Counting the bound states of a sech-type well on the line

A particle on the line has H = −d²/dx² + V with V = −4 sech⁴x (ħ²/2m = 1). How many levels E₀ < E₁ < … lie below the continuum among even states? Also enclose the highest of them.

Bounds are rounded outwards (lower ones down, upper ones up). Gaps and percentages come from the rounded numbers as printed.

All levels below are those among even states. Put y = sech²x ∈ (0, 1], so that y′ = −2y tanh x, tanh²x = 1 − y and V = −4y². The continuum starts at 0, which is also the min–max value of any level that doesn't exist.

The Pöschl–Teller potential V₀ = −6y has levels eₙ = −(2 − 2n)² for n < 1, and a continuum from 0. Since
  V − V₀ = 6y − 4y² = y(6 − 4y) ≥ 0
min–max gives E₁ ≥ 0. So there is at most one level among even states.

The state ψ = (sech x)^a has ⟨yⁿ⁺¹⟩/⟨yⁿ⟩ = 2(a + n)/(2a + 2n + 1), and kinetic energy a²/(2a + 1). So ⟨H⟩ = a²/(2a + 1) − 16a(a + 1)/((2a + 1)(2a + 3)), which has a minimum near a = 1.77, and a = 2 gives E₀ ≤ 4/5 − 96/35 = −68/35 < −1.942. That is below 0, so the count among even states is exactly one.

For real W(x), integrating ‖ψ′ + Wψ‖² by parts gives H = A†A + U, with A = d/dx + W and U = V + W′ − W². As A†A ≥ 0, E₀ ≥ inf U, and a number lies under U if the difference can be written with no negative term. With W = ay tanh x, U = −2ay + (−a² + 3a − 4)y² + a²y³, and inf U is largest near a = 1.78. For W = 2y tanh x,
  W′ = 6y² − 4y and W² = 4y² − 4y³
  U = −4y − 2y² + 4y³
  U + 5/2 = 5/2 − 4y − 2y² + 4y³ = (y − 3/4)²(4 + 4y) + (1/4)(1 − y) ≥ 0
so E₀ ≥ −5/2 = −2.5.

So −2.500 ≤ E₀ ≤ −1.942, a gap of 29% of its binding energy. Numerically (uncertified) E₀ ≈ −1.9573. On the same scale the lower bound misses it by 28%, and the upper by 0.78%.